Ising model on the stretched triangular lattice, with J₁, J₂, J₄, J₅, J₆ and J₇

The infinite stretched triangular lattice consists of the integer points (x, y) with x + y even, with metric R² = x² + 5y². Each site has a spin σ = ±1, and H = Σ J σᵢσⱼ, counting each pair once, with couplings labelled by symmetry class.

class | R² | example | pairs per site
1 | 4 | (0,0) to (2,0) | 1
2 | 6 | (0,0) to (1,1) | 2
4 | 16 | (0,0) to (4,0) | 1
5 | 20 | (0,0) to (0,2) | 1
6 | 24 | (0,0) to (2,2) | 2
7 | 30 | (0,0) to (5,1) | 2

Bound the ground-state energy per site, E₀, for (J₁, J₂, J₄, J₅, J₆, J₇) = (12, 5, 7, 6, −2, 5), (3, 1, 1, −1, −1, −1), (4, −1, 1, 1, 1, −1), (12, 6, 5, 4, 2, 3) and (10, −6, 5, −1, 1, 4).

With spatial averages C = ⟨σᵢσⱼ⟩, the energy per site is E = J₁C₁ + 2J₂C₂ + J₄C₄ + J₅C₅ + 2J₆C₆ + 2J₇C₇. An inequality that holds in every state of a small cluster can be averaged over all the cluster's symmetry images. That makes it a linear constraint on these moments in any configuration, periodic or not. Below, a, b, c, … are the values on a cluster's sites, in order, and brackets give the classes of their pairs. Each step adds a constraint that the last optimum violates, and minimizes E again. The steps were picked from a wider search, with the final certificate known.

For (12, 5, 7, 6, −2, 5), E = 12C₁ + 10C₂ + 7C₄ + 6C₅ − 4C₆ + 10C₇. Term by term, E ≥ −49 at the moments (C₁, C₂, C₄, C₅, C₆, C₇) = (−1, −1, −1, −1, 1, −1).
On the triangle a (−4,0), b (0,0), c (1,1) [bc in class 2; ab in 4; ac in 7], ⟨(a+b+c)²⟩ = 3 + 2C₂ + 2C₄ + 2C₇ ≥ 1, as the sum is odd, so L₁ = 1 + C₂ + C₄ + C₇ ≥ 0. It was −2 at the last optimum; now linear programming gives E ≥ −35 at (−1, −1, 1, −1, 1, −1).
On the triangle a (0,0), b (5,1), c (0,2) [ac in 5; ab, bc in 7], (a+b+c)² ≥ 1 gives L₂ = 1 + C₅ + 2C₇ ≥ 0. It was −2; now E ≥ −32 at (−1, −1, 0, −1, 1, 0).
On (−2,0), (0,0), (2,0) [ab, bc in 1; ac in 4], (a+b+c)² ≥ 1 gives L₃ = 1 + 2C₁ + C₄ ≥ 0. It was −1; now E ≥ −26 at (−1/2, −1, 0, −1, 1, 0).
On (0,0), (2,0), (1,1) [ab in 1; ac, bc in 2], (a+b+c)² ≥ 1 gives L₄ = 1 + C₁ + 2C₂ ≥ 0. It was −3/2; now E ≥ −103/5 at (−1/5, −2/5, −3/5, −1, 1, 0).
On (−2,0), (2,0), (0,2) [ab in 4; ac, bc in 6], (a+b−c)² ≥ 1 gives L₅ = 1 + C₄ − 2C₆ ≥ 0. It was −8/5; now E ≥ −87/5 at (−1/5, −2/5, −3/5, −1, 1/5, 0).
On (0,0), (1,1), (0,2) [ab, bc in 2; ac in 5], (a+b+c)² ≥ 1 gives L₆ = 1 + 2C₂ + C₅ ≥ 0. It was −4/5; now E ≥ −49/3 at (−1/3, −1/3, −1/3, −1/3, 1/3, −1/3).
The certificate is E + 49/3 = (2/3)L₁ + (14/3)L₂ + (13/3)L₃ + (10/3)L₄ + 2L₅ + (4/3)L₆, in which no term is negative. From above, a search of periodic cells suggests σ = −1 only where 2x + y ≡ 0, 1, 2 mod 6 (6-site cell). Per cell 4 of 6, 8 of 12, 4 of 6, 4 of 6, 4 of 12 and 8 of 12 pairs are antiparallel, which matches the optimum, so E₀ = −49/3.
Relative to the ordering energy (a uniformly random configuration’s energy minus this one’s), 49/3, the gap went 200%, 114%, 96%, 59%, 26%, 6.5%, 0, and dropping one constraint reopens it to 4.1% (L₁), 53% (L₂), 53% (L₃), 41% (L₄), 16% (L₅) or 6.5% (L₆). For general couplings the multipliers are (J₂ + 2J₄ + 2J₆ + J₇ − J₁ − J₅)/3 on L₁, (J₁ − J₂ − 2J₄ + J₅ − 2J₆ + 5J₇)/6 on L₂, (J₁ − J₂ + J₄ + J₅ + J₆ − J₇)/3 on L₃, (J₁ + 2J₂ − 2J₄ − 2J₅ − 2J₆ + 2J₇)/3 on L₄, −J₆ on L₅ and (J₂ + 2J₄ + 5J₅ + 2J₆ − J₁ − 5J₇)/6 on L₆. Varying J₆ alone, the proof holds for −3 ≤ J₆ ≤ 0. Below −3 the structure is beaten by σ = −1 only where x − y ≡ 0 mod 4 (2-site cell), with moments (−1, 0, 1, −1, 1, 0).

For (3, 1, 1, −1, −1, −1), E = 3C₁ + 2C₂ + C₄ − C₅ − 2C₆ − 2C₇. With L₁ to L₆, E ≥ −7 at (−1, 0, 1, 1, 1, 1).
On (0,0), (2,0), (0,2) [ab in 1; ac in 5; bc in 6], (a+b−c)² ≥ 1 gives L₇ = 1 + C₁ − C₅ − C₆ ≥ 0. It was −2; now E ≥ −5 at (−1, 0, 1, −1, 1, 1).
On the sites of L₂, (a−b+c)² ≥ 1 gives L₈ = 1 + C₅ − 2C₇ ≥ 0. It was −2, but (0, −1/2, −1, 1, 0, 1) still reaches −5.
On the sites of L₁, (a+b−c)² ≥ 1 gives L₉ = 1 − C₂ + C₄ − C₇ ≥ 0. It was −1/2; now E ≥ −23/5 at (−1/5, −2/5, −3/5, 3/5, 1/5, 4/5).
The certificate is E + 23/5 = (7/5)L₄ + (1/5)L₅ + (8/5)L₇ + (3/5)L₈ + (4/5)L₉. Take σ = −1 only where x ≡ 0, 2 mod 5 (5-site cell). Per cell 2 of 5, 8 of 10, 4 of 5, 0 of 5, 4 of 10 and 0 of 10 pairs are antiparallel, and the moments are (1/5, −3/5, −3/5, 1, 1/5, 1), so E₀ = −23/5.
Relative to the ordering energy, 23/5, the gap went 52%, 8.7%, 8.7%, 0, and dropping one constraint reopens it to 30% (L₄), 8.7% (L₅), 52% (L₇), 8.7% (L₈) or 8.7% (L₉). The simpler choice of σ = −1 only where x − y ≡ 0 mod 4 (2-site cell) has moments (−1, 0, 1, −1, 1, 0), so the certificate's nonzero term is L₉ = 2, and it lies (4/5)·2 = 8/5 above the lower bound.

For (4, −1, 1, 1, 1, −1), E = 4C₁ − 2C₂ + C₄ + C₅ + 2C₆ − 2C₇. With L₁ to L₉, E ≥ −8 at (−1, 1, 1, −1, −1, 0).
On the sites of L₄, (a+b−c)² ≥ 1 gives L₁₀ = 1 + C₁ − 2C₂ ≥ 0. It was −2; now E ≥ −6 at (−1, 0, 1, −1, −1, 0).
On the sites of L₇, (a+b+c)² ≥ 1 gives L₁₁ = 1 + C₁ + C₅ + C₆ ≥ 0. It was −2, but (−1, 0, 1, 1, −1, 1) still reaches −6.
On the sites of L₁, (b+c−a)² ≥ 1 gives L₁₂ = 1 + C₂ − C₄ − C₇ ≥ 0. It was −1; now E ≥ −17/3 at (−2/3, 1/6, 1/3, 2/3, −1, 5/6).
On the sites of L₅, (a+b+c)² ≥ 1 gives L₁₃ = 1 + C₄ + 2C₆ ≥ 0. It was −2/3; now E ≥ −36/7 at (−5/7, 1/7, 3/7, 3/7, −5/7, 5/7).
On a (0,0), b (2,0), c (1,1), d (0,2), e (2,2) [ab, de in 1; ac, bc, cd, ce in 2; ad, be in 5; ae, bd in 6], ⟨(a+b−c+d+e)²⟩ = 5 + 4C₁ − 8C₂ + 4C₅ + 4C₆ ≥ 1, so L₁₄ = 1 + C₁ − 2C₂ + C₅ + C₆ ≥ 0. It was −2/7; now E ≥ −5 at (−2/3, 1/6, 1/3, 2/3, −2/3, 5/6).
The certificate is E + 5 = (5/4)L₃ + (1/2)L₈ + L₁₀ + L₁₂ + (3/4)L₁₃ + (1/2)L₁₄. Take σ = −1 only where 5x − y ≡ 0, 2, 4, 6, 8, 10 mod 24 (12-site cell). Per cell 10 of 12, 10 of 24, 4 of 12, 2 of 12, 20 of 24 and 2 of 24 pairs are antiparallel, which matches the optimum, so E₀ = −5.
Relative to the ordering energy, 5, the gap went 60%, 20%, 20%, 13%, 2.9%, 0, and dropping one constraint reopens it to 20% (L₃), 4.0% (L₈), 6.7% (L₁₀), 20% (L₁₂), 12% (L₁₃) or 2.9% (L₁₄). As C₇ = 5/6 + (1/24)L₃ − (5/12)L₈ − (1/2)L₁₀ − (1/6)L₁₂ − (5/24)L₁₃ + (5/12)L₁₄, any configuration within ε of E₀ has 5/6 − (5/6)ε ≤ C₇ ≤ 5/6 + (5/6)ε.

For (12, 6, 5, 4, 2, 3), E = 12C₁ + 12C₂ + 5C₄ + 4C₅ + 4C₆ + 6C₇. With L₁ to L₁₄, E ≥ −43/3 at (−1/3, −1/3, −1/3, −1/3, −1/3, −1/3).
On the sites of L₁₄, ⟨(a+b+c+d+e)²⟩ = 5 + 4C₁ + 8C₂ + 4C₅ + 4C₆ ≥ 1, so L₁₅ = 1 + C₁ + 2C₂ + C₅ + C₆ ≥ 0. It was −2/3; now E ≥ −27/2 at (−1/2, −1/4, 0, 1/2, −1/2, −3/4).
The certificate is E + 27/2 = (1/2)L₁ + (11/4)L₂ + (25/8)L₃ + (9/2)L₄ + (11/8)L₁₃ + (5/4)L₁₅. Take σ = −1 only where x + 3y ≡ 0, 2, 6, 12 mod 16 (8-site cell). Per cell 6 of 8, 10 of 16, 4 of 8, 2 of 8, 12 of 16 and 14 of 16 pairs are antiparallel, which matches the optimum, so E₀ = −27/2.
Relative to the ordering energy, 27/2, the gap went 6.2%, 0, and dropping one constraint reopens it to 3.7% (L₁), 8.1% (L₂), 31% (L₃), 11% (L₄), 8.1% (L₁₃) or 6.2% (L₁₅). For general couplings the multipliers are (J₂ + 2J₄ + J₅ − J₁ − 2J₆ − J₇)/2 on L₁, (J₁ − J₂ − 2J₄ − J₅ + 2J₆ + 5J₇)/4 on L₂, (3J₁ − 3J₂ + 2J₄ + J₅ − 2J₆ − J₇)/8 on L₃, (J₁ + J₂ − 2J₄ − 3J₅ + 2J₆ + 3J₇)/2 on L₄, (J₁ − J₂ − 2J₄ − 5J₅ + 10J₆ + 5J₇)/8 on L₁₃ and (J₂ + 2J₄ + 5J₅ − J₁ − 2J₆ − 5J₇)/4 on L₁₅. Varying J₄ alone, the proof holds for 9/2 ≤ J₄ ≤ 19/2. Below 9/2 the structure is beaten by σ = −1 only where 7x − y ≡ 0, 2, 4, 6, 8, 10 mod 24 (12-site cell), with moments (−2/3, −1/6, 1/3, 2/3, −2/3, −5/6). Above 19/2 it is beaten by σ = −1 only where x + 2y ≡ 0, 1, 2, 3 mod 8 (8-site cell), with moments (0, 0, −1, −1, 0, 0).

For (10, −6, 5, −1, 1, 4), E = 10C₁ − 12C₂ + 5C₄ − C₅ + 2C₆ + 8C₇. With L₁ to L₁₅, E ≥ −56/3 at (−1/3, 1/3, −1/3, 1, −1/3, −1).
On a (−2,0), b (0,0), c (2,0), d (−1,1), e (1,1), f (3,1), add these lines, whose means follow the arrows:
  2ef + ab + bc + de → 5C₁
  −(bd + be + ce + cf) → −4C₂
  df → C₄
  2af → 2C₇
  ae − cd → 0, in a further class 3, with R² = 14
Over 2⁶ states the least sum is −4, so L₁₆ = 4 + 5C₁ − 4C₂ + C₄ + 2C₇ ≥ 0. It was −4/3; now E ≥ −88/5 at (1/5, 3/5, −3/5, 1, −1/5, −1).
On (0,0), (1,1), (2,2) [ab, bc in 2; ac in 6], (a−b+c)² ≥ 1 gives L₁₇ = 1 − 2C₂ + C₆ ≥ 0. It was −2/5; now E ≥ −84/5 at (1/5, 3/5, −3/5, 1, 1/5, −1).
The certificate is E + 84/5 = (18/5)L₁ + 3L₁₀ + (7/5)L₁₆ + 2L₁₇ + (1 − C₅) + (8/5)(1 + C₇). Take σ = −1 only where x ≡ 0, 1, 2, 3, 4 mod 10 (10-site cell). Per cell 4 of 10, 4 of 20, 8 of 10, 0 of 10, 8 of 20 and 20 of 20 pairs are antiparallel, which matches the optimum, so E₀ = −84/5.
Relative to the ordering energy, 84/5, the gap went 11%, 4.8%, 0, and dropping one constraint reopens it to 7.1% (L₁), 11% (L₁₆) or 4.8% (L₁₇). Dropping just L₁₀ costs nothing. The simpler choice of σ = −1 only where x − y ≡ 0, 2 mod 8 (4-site cell) has moments (0, 1/2, −1, 0, 0, −1/2), so the certificate's nonzero terms are 1 − C₅ = 1 and 1 + C₇ = 1/2, and it lies 1 + (8/5)·(1/2) = 9/5 above the lower bound.

The searches whose results were kept took 0.09 s, with candidate clusters and inequalities already listed.